Bottom of the lowest band, from local energies, in a tetragonal lattice with space group P4₁2₁2

A particle in the infinite continuum has H = −∇² + V, where

V = 0.3 C₁ − 0.4 C₂
C₁ = sin x cos z + sin x sin z + sin y cos z − sin y sin z
C₂ = sin(x + y) cos z − sin(x − y) sin z

The coordinates are the phases bᵢ·r of the cell's reciprocal basis, so ∇² = ∂x² + ∂y² + 0.75∂z², with energies in units of ħ²b₁²/2m. Reciprocal vectors G = (h, j, l) have integer entries, and |G|² = h² + j² + 0.75l². Bound the least energy E₀, which is measured from V's mean.

Bounds are rounded outwards (lower ones down, upper ones up). Percentages come from the printed numbers.

Term by term V ≥ −(0.3×4 + 0.4×2) = −2, and subdividing the cell proves V ≥ v = −0.869. To improve on E₀ ≥ −0.869, write H = (∇ + ∇S)†·(∇ + ∇S) + ε, with S real and periodic. Here ε = V + ∇²S − |∇S|² is the local energy of exp(−S). The first term is nonnegative and annihilates exp(−S), so min ε ≤ E₀ ≤ max ε (Barta).

Build S from C₁ and C₂. Each symmetrized wave C below has −∇²C = tC, so its coefficient in ∇Cᵢ·∇Cⱼ is that in CᵢCⱼ times (tᵢ + tⱼ − t)/2.

wave | t | size at most
C₁ | 1.75 | 4
C₂ | 2.75 | 2
C₃ = cos 2x + cos 2y | 4 | 2
C₄ = cos x cos 2z + cos y cos 2z | 4 | 2
C₅ = sin 2x sin y + sin x sin 2y | 5 | 2
C₆ = sin x sin y cos 2z | 5 | 1
C₇ = cos 2x sin 2z − cos 2y sin 2z | 7 | 2
C₈ = cos 2x cos 2y | 8 | 1
C₉ = cos 2x cos y cos 2z + cos x cos 2y cos 2z | 8 | 2
C₁₀ = sin 2x sin y sin 2z − sin x sin 2y sin 2z | 8 | 2
C₁₁ = sin 2x sin 2y cos 2z | 11 | 1

C₁² = 1 − (1/2) C₃ + 2 C₆ − (1/2) C₇, so |∇C₁|² = 7/4 + (1/8) C₃ − (3/2) C₆ + (7/8) C₇
C₁C₂ = (1/2) C₄ + (1/2) C₅ − (1/2) C₉ + (1/2) C₁₀, so ∇C₁·∇C₂ = (1/8) C₄ − (1/8) C₅ + (7/8) C₉ − (7/8) C₁₀
C₂² = 1/2 + (1/2) C₇ − (1/2) C₈ + (1/2) C₁₁, so |∇C₂|² = 11/8 − (3/8) C₇ + (5/8) C₈ − (11/8) C₁₁

For S = s₁C₁ + s₂C₂, ε has mean −1.75 s₁² − 1.375 s₂², and its terms include C₁ times 0.3 − 1.75 s₁ and C₂ times −0.4 − 2.75 s₂.

The coefficients 6/35 and −8/55 would make ∇²S cancel V. Tuned for a term-by-term estimate, S = 0.17 C₁ − 0.14 C₂ gives
ε = −0.077525 + 0.0025 C₁ − 0.015 C₂ − 0.0036125 C₃ + 0.00595 C₄ − 0.00595 C₅ + 0.04335 C₆ − 0.0179375 C₇ − 0.01225 C₈ + 0.04165 C₉ − 0.04165 C₁₀ + 0.02695 C₁₁.
The waves add up to at most 0.35605 in size, so E₀ ≥ −0.4336.

Tuned for the true minimum, S = 0.14 C₁ − 0.13 C₂ gives
ε = −0.0575375 + 0.055 C₁ − 0.0425 C₂ − 0.00245 C₃ + 0.00455 C₄ − 0.00455 C₅ + 0.0294 C₆ − 0.0108125 C₇ − 0.0105625 C₈ + 0.03185 C₉ − 0.03185 C₁₀ + 0.0232375 C₁₁.
Subdivision proves −0.1728 ≤ ε ≤ 0.133 everywhere.

Since min ε is concave in S, it can be maximized numerically, and then proved by subdivision. The listed waves join S in order of their terms' sizes in the last ε above. The shortfall is measured from the upper end of −0.07877 ≤ E₀ ≤ −0.07876, which Ritz's method and a Schur complement give in 570 fully symmetric functions (the ground state is positive, so it has that symmetry).

waves in S | rounded coefficients of C₁, C₂ | E₀ ≥ | relative shortfall | time
C₁ and C₂ | 0.14, −0.14 | −0.1706 | 117% | 79 ms
+ C₉, C₁₀ | 0.15, −0.14 | −0.1311 | 66% | 0.2 s
+ C₆, C₇, C₁₁ | 0.16, −0.14 | −0.0994 | 26% | 0.8 s
+ C₃, C₄, C₅, C₈ | 0.17, −0.14 | −0.0868 | 10% | 3.4 s
+ 11 more from the previous row's ε | 0.17, −0.14 | −0.0814 | 3.4% | 0.7 s

Second-order perturbation theory gives −0.3²×1/1.75 − 0.4²×(1/2)/2.75 ≈ −0.08052, which is provably too low, by about 2.2% of |E₀|.

Scale V by λ, and compare the first row's bound and relative shortfall with those of the Schur complement on the 4 functions of least t, which lowers λV among the rest to a floor proved afresh for each λ. Barta's bounds use the unrounded coefficients.

λ | E₀ at most | floor of λV | rounded coefficients in S | Barta | Schur
0.25 | −0.00502527 | −0.218 | 0.042, −0.036 | −0.01233 (145%) | −0.00502554 (0.0054%)
1 | −0.07876 | −0.869 | 0.14, −0.14 | −0.1706 (117%) | −0.07904 (0.36%)
4 | −1.01 | −3.48 | 0.36, −0.40 | −1.55 (53%) | −1.21 (20%)
16 | −8.00 | −13.9 | 0.78, −0.95 | −9.36 (17%) | −12.79 (60%)

Barta's bound is the higher only at λ = 16.